Ten strictly correlated electrons in a harmonic dot

In the continuous plane, ten electrons have the angle-averaged density ρ of oscillator orbitals of unit length. By radial nodes and angular momentum, the occupations are 1 in (0, 0), 2 in (0, 1), 2 in (0, 2), 1 in (1, 0), 2 in (0, 3) and 2 in (1, 1). Pairs at distance d repel with w = exp(−d/2)/d. V is the least mean repulsion of any plan, a joint distribution of the 10 positions with density ρ.

Bounds on V are rounded outwards (lower ones down, upper ones up), and percentages come from the printed numbers unless stated otherwise.

A first bound uses only ∫r²ρ = 1·1 + 2·2 + 2·3 + 1·3 + 2·4 + 2·4 = 30. As Σ_{i<j} d² = 10Σ|r_i|² − |Σr_i|², the mean d² of the 45 pairs is at most (2/9)·30 ≈ 6.67, and since w is falling and convex in d², V is at least 45 times w at that d²: V ≥ 4.79.

Upper bounds. The mean number N(r) within r is 1, 2, … at r = 0.673, 0.961, 1.21, 1.42, 1.62, 1.80, 1.98, 2.19, 2.46. Cut ρ into 2000 thin annuli of equal weight, deal them into 200 equally likely configurations, optimize each one's angles and rotate it at random. Placing electrons at N(r) = t, 1 + t, 2 + t, … for 0 < t < 1 gives V ≤ 8.4282, the zigzag t, 2 − t, 2 + t, 4 − t, 4 + t, … gives 8.3803, and annealing the deal gives 8.3565 (14 s).

Lower bounds. Suppose w ≥ g = u(r) + u(r′) + Σ_{l≤L} K_l(r, r′) cos lθ at all radii and mutual angles θ, where each kernel K_l is positive semidefinite. Summed over all pairs and self-pairs, its term is a sum of squared multipole moments, which average at least those of ρ (zero for l > 0). So V ≥ 9∫ρu + ½∬ρρK₀ − ½Σ∫ρK_l(r, r). A semidefinite program finds g in 18 radial splines, and interval arithmetic checks it everywhere, lowering it slightly where needed. Gaps to the best plan are relative to its repulsion:
L | unknowns | V ≥ | gap | time | g at r = r′ = 1.6
0 | 171 | 4.0200 | 52% | 4 s | 0.0631
1 | 342 | 6.5869 | 21% | 6 s | 0.1401 + 0.1167 cos θ
2 | 513 | 7.7129 | 7.7% | 7 s | 0.2012 + 0.2106 cos θ + 0.0724 cos 2θ
3 | 684 | 8.1656 | 2.3% | 8 s | 0.2435 + 0.2749 cos θ + 0.1215 cos 2θ + 0.0395 cos 3θ
4 | 855 | 8.3080 | 0.58% | 8 s | 0.2698 + 0.3147 cos θ + 0.1531 cos 2θ + 0.0631 cos 3θ + 0.0180 cos 4θ
6 | 1197 | 8.3396 | 0.20% | 13 s | 0.2841 + 0.3378 cos θ + 0.1713 cos 2θ + 0.0776 cos 3θ + 0.0284 cos 4θ + 0.0070 cos 5θ
8 | 1539 | 8.3400 | 0.20% | 21 s | 0.2838 + 0.3376 cos θ + 0.1713 cos 2θ + 0.0777 cos 3θ + 0.0282 cos 4θ + 0.0068 cos 5θ + 0.0002 cos 7θ
Terms of g under 0.00005 in size are left out.

So 8.3400 ≤ V ≤ 8.3565. What follows is uncertified. In the best plan, multipole fluctuations account for 3% of the unrounded gap (l = 0), 10% (l = 1), 10% (l = 2), 8% (l = 3), 3% (l = 4) and 3% (l = 5). The rest is any other l, w − g on the plan's pairs, and discretization.

The bound's derivative approximates the Kantorovich potential v = δV/δρ; a trap −v would balance the repulsion. The last three columns are averages over the best plan, for an electron at r and for the count within r:
r | N(r) | ρ | v − v(2.9) | outward force | distance to nearest neighbour | count's variance
0.31 | 0.20 | 0.68 | 2.33 | 0.35 | 1.3 | 0.16
0.53 | 0.61 | 0.72 | 2.24 | 0.51 | 1.3 | 0.24
0.85 | 1.59 | 0.67 | 2.04 | 0.80 | 1.3 | 0.49
1.1 | 2.55 | 0.60 | 1.82 | 1.0 | 1.3 | 0.37
1.3 | 3.42 | 0.56 | 1.61 | 1.2 | 1.3 | 0.25
1.5 | 4.38 | 0.54 | 1.38 | 1.2 | 1.3 | 0.89
1.7 | 5.44 | 0.51 | 1.14 | 1.2 | 1.3 | 0.39
1.9 | 6.55 | 0.46 | 0.899 | 1.1 | 1.4 | 0.43
2.1 | 7.59 | 0.37 | 0.676 | 1.1 | 1.5 | 0.42
2.3 | 8.46 | 0.26 | 0.473 | 0.95 | 1.5 | 0.29
2.6 | 9.34 | 0.13 | 0.211 | 0.78 | 1.7 | 0.23
2.9 | 9.77 | 0.049 | 0 | 0.62 | 1.9 | 0.17

How closely the rounded series for g follow w at r = r′ = 1.6:
θ | w | L = 1 | L = 2 | L = 4 | L = 8
15° | 1.9429 | 0.2528 | 0.4673 | 0.7600 | 0.8290
30° | 0.7980 | 0.2412 | 0.4198 | 0.6099 | 0.6417
45° | 0.4427 | 0.2226 | 0.3501 | 0.4297 | 0.4347
60° | 0.2808 | 0.1985 | 0.2703 | 0.2785 | 0.2787
75° | 0.1938 | 0.1703 | 0.1930 | 0.1830 | 0.1884
90° | 0.1426 | 0.1401 | 0.1288 | 0.1347 | 0.1407
105° | 0.1107 | 0.1099 | 0.0840 | 0.1094 | 0.1107
120° | 0.0903 | 0.0818 | 0.0597 | 0.0900 | 0.0895
150° | 0.0690 | 0.0390 | 0.0550 | 0.0648 | 0.0690
180° | 0.0631 | 0.0234 | 0.0630 | 0.0631 | 0.0610

Each program's dual is a relaxed pair distribution. In any plan 10 + 2⟨Σ_{i<j} cos lθ⟩ is a mean square, but these distributions need to keep it nonnegative only for l ≤ L:
l | L = 1 | L = 2 | L = 4 | L = 8 | plan
1 | 0.5 | 0.04 | 0.1 | 0.1 | 0.1
2 | −74 | 1.8 | 0.3 | 0.2 | 0.4
3 | 36 | −63 | 4 | 4 | 4
4 | 81 | 43 | 2.1 | 3 | 1.5
5 | −28 | 13 | −30 | 0.9 | 0.9
6 | −44 | 61 | 59 | 10 | 4

Some of the plan's configurations, as radii and angles from the outermost, with their repulsion before rounding:
2.8 at 0°, 2.5 at 138°, 2.3 at 69°, 1.7 at 223°, 1.6 at 274°, 1.4 at 325°, 1.3 at 174°, 1.1 at 29°, 1.1 at 105°, 0.22 at 255°: repulsion 8.26
2.6 at 0°, 2.5 at 130°, 2.1 at 64°, 1.8 at 219°, 1.8 at 270°, 1.4 at 320°, 1.3 at 170°, 1.0 at 24°, 1.0 at 104°, 0.38 at 246°: repulsion 8.36
2.9 at 0°, 2.2 at 122°, 2.0 at 62°, 1.9 at 267°, 1.8 at 215°, 1.5 at 317°, 1.3 at 167°, 1.1 at 15°, 0.81 at 98°, 0.48 at 252°: repulsion 8.32
2.8 at 0°, 2.1 at 132°, 2.1 at 76°, 2.0 at 281°, 1.9 at 228°, 1.4 at 179°, 1.2 at 329°, 1.2 at 31°, 0.73 at 108°, 0.57 at 251°: repulsion 8.34
2.5 at 0°, 2.2 at 105°, 2.1 at 257°, 1.7 at 206°, 1.7 at 54°, 1.6 at 156°, 1.6 at 307°, 0.92 at 1°, 0.68 at 108°, 0.64 at 249°: repulsion 8.53